Counting the levels of the log-cosh potential

In the continuum in three dimensions, H = −∇² + V(r) (ħ = 1, mass ½), with V(r) = 3 ln(cosh(r)). For E = 16, 13 and 9, limit the number N(ℓ) of levels below E with angular momentum ℓ, and the total Σ(2ℓ + 1)N(ℓ).

Limits and their constants are rounded outwards to the digits shown (lower ones down, upper ones up), before being turned into whole counts. The tables' limits and the percentages come from the printed numbers.

In t = ln r, N(ℓ) counts the levels of −d²/dt² − q below −λ², where λ = ℓ + ½ and q = r²(E − V). At E = 16, q = 16r² − 3r² ln(cosh(r)), which peaks at r ≈ 4.0 and vanishes at 6.03. As q ≤ 97.27 ≤ 10.5², only ℓ ≤ 9 can count (Hardy). Each nodal interval needs its own share of ∫q₊^p dt, where q₊ = max(q, 0) (Bargmann for p = 1, otherwise Glaser–Martin–Grosse–Thirring):
∫q₊ dt ≈ 108.7602, times 1/2, gives N ≤ 54.39/λ
∫q₊² dt ≈ 7159.7, times 3/16, gives N ≤ 1343/λ³
∫q₊⁴ dt ≈ 4.6823×10⁷, times 945/8192, gives N ≤ 5402000/λ⁷
∫√q₊ dt ≈ 16.928, times 2/π, gives N ≤ 10.78, as V is monotonic (Calogero–Cohn)
Solvable wells in t, with y ∝ r^b, give both limits. Morse's c + A(2y − y²) has ⌈(√A − √(λ² − c))/|b| − ½⌉ levels. A negative count means none. Interval arithmetic proves:
(a) Aimed at ℓ = 0, y = (r/4)² allows q ≥ 97(2y − y²), so N ≥ ⌈4.424 − λ/2⌉.
(b) Aimed at ℓ = 0, y = (r/4)^(3/2) allows q ≤ 99(2y − y²), so N ≤ ⌈6.134 − 2λ/3⌉.
The table has the three integral limits that depend on λ, which are to be rounded down, and the lettered ones, which are to be rounded up. Then come the range that all the limits prove, Calogero and Cohn's included, and the true N from a validated node count.
ℓ | p=1 | p=2 | p=4 | (a) | (b) | proved | N
0 | 108.8 | 10800 | 692000000 | 4.17 | 5.81 | 5–6 | 5
1 | 36.3 | 398 | 317000 | 3.67 | 5.14 | 4–6 | 5
2 | 21.8 | 85.96 | 8860 | 3.17 | 4.47 | 4–5 | 4
3 | 15.6 | 31.4 | 840 | 2.67 | 3.81 | 3–4 | 4
4 | 12.1 | 14.8 | 145 | 2.17 | 3.14 | 3–4 | 3
5 | 9.89 | 8.08 | 35.5 | 1.67 | 2.47 | 2–3 | 2
6 | 8.37 | 4.90 | 11.1 | 1.17 | 1.81 | 2 | 2
7 | 7.26 | 3.19 | 4.05 | 0.67 | 1.14 | 1–2 | 1
8 | 6.40 | 2.19 | 1.69 | 0.17 | 0.47 | 1 | 1
9 | 5.73 | 1.57 | 0.78 | −0.33 | −0.19 | 0 | 0
The total, 175, is bracketed by 5 + 12 + 20 + 21 + 27 + 22 + 26 + 15 + 17 = 165 and 6 + 18 + 25 + 28 + 36 + 33 + 26 + 30 + 17 = 219. For ℓ ≤ 9, Bargmann alone allows 1039, and all the integrals 452. Numerically, as λ rises from ½, N drops at λ ≈ 1.74, 3.63, 5.45, 7.24 and 8.99. These have Σλ ≈ 27.05 and Σλ³ ≈ 1321, which are 50% and 98% of their Lieb–Thirring limits, 54.39 and 1343.

At E = 13, q = 13r² − 3r² ln(cosh(r)), which peaks at r ≈ 3.4 and vanishes at 5.03. As q ≤ 56.41 ≤ 8.5², only ℓ ≤ 7 can count. The integrals are about 62.822, 2399.7, 5280700 and 12.840, so N ≤ 31.42/λ, 450.0/λ³, 609200/λ⁷ and 8.18.
(a) Aimed at ℓ = 0, y = (r/3.4)² allows q ≥ 56(2y − y²), so N ≥ ⌈3.241 − λ/2⌉.
(b) Aimed at ℓ = 0, y = (r/3.4)^(3/2) allows q ≤ 57(2y − y²), so N ≤ ⌈4.534 − 2λ/3⌉.
ℓ | p=1 | p=2 | p=4 | (a) | (b) | proved | N
0 | 62.9 | 3600 | 78000000 | 2.99 | 4.21 | 3–5 | 4
1 | 20.95 | 134 | 35700 | 2.49 | 3.54 | 3–4 | 3
2 | 12.6 | 28.8 | 999 | 1.99 | 2.87 | 2–3 | 3
3 | 8.98 | 10.5 | 94.7 | 1.49 | 2.21 | 2–3 | 2
4 | 6.99 | 4.94 | 16.4 | 0.99 | 1.54 | 1–2 | 2
5 | 5.72 | 2.71 | 4.01 | 0.49 | 0.87 | 1 | 1
6 | 4.84 | 1.64 | 1.25 | −0.01 | 0.21 | 0–1 | 1
7 | 4.19 | 1.07 | 0.46 | −0.51 | −0.46 | 0 | 0
The total, 84, is bracketed by 3 + 9 + 10 + 14 + 9 + 11 = 56 and 5 + 12 + 15 + 21 + 18 + 11 + 13 = 95.

At E = 9, q = 3r²(3 − ln(cosh(r))), which peaks at r ≈ 2.5 and vanishes at 3.69. As q ≤ 22.26 ≤ 5.5², only ℓ ≤ 4 can count. The integrals are about 24.514, 369.54, 126720 and 7.9855, so N ≤ 12.26/λ, 69.29/λ³, 14620/λ⁷ and 5.09.
(a) Aimed at ℓ = 0, y = (r/2.5)² allows q ≥ 22(2y − y²), so N ≥ ⌈1.845 − λ/2⌉.
(b) Aimed at ℓ = 0, y = (r/2.5)^(3/2) allows q ≤ 23(2y − y²), so N ≤ ⌈2.698 − 2λ/3⌉.
ℓ | p=1 | p=2 | p=4 | (a) | (b) | proved | N
0 | 24.6 | 555 | 1880000 | 1.59 | 2.37 | 2–3 | 2
1 | 8.18 | 20.6 | 856 | 1.09 | 1.70 | 2 | 2
2 | 4.91 | 4.44 | 23.96 | 0.59 | 1.04 | 1–2 | 1
3 | 3.51 | 1.62 | 2.28 | 0.09 | 0.37 | 1 | 1
4 | 2.73 | 0.77 | 0.40 | −0.41 | −0.30 | 0 | 0
The total, 20, is bracketed by 2 + 6 + 5 + 7 = 20 and 3 + 6 + 10 + 7 = 26.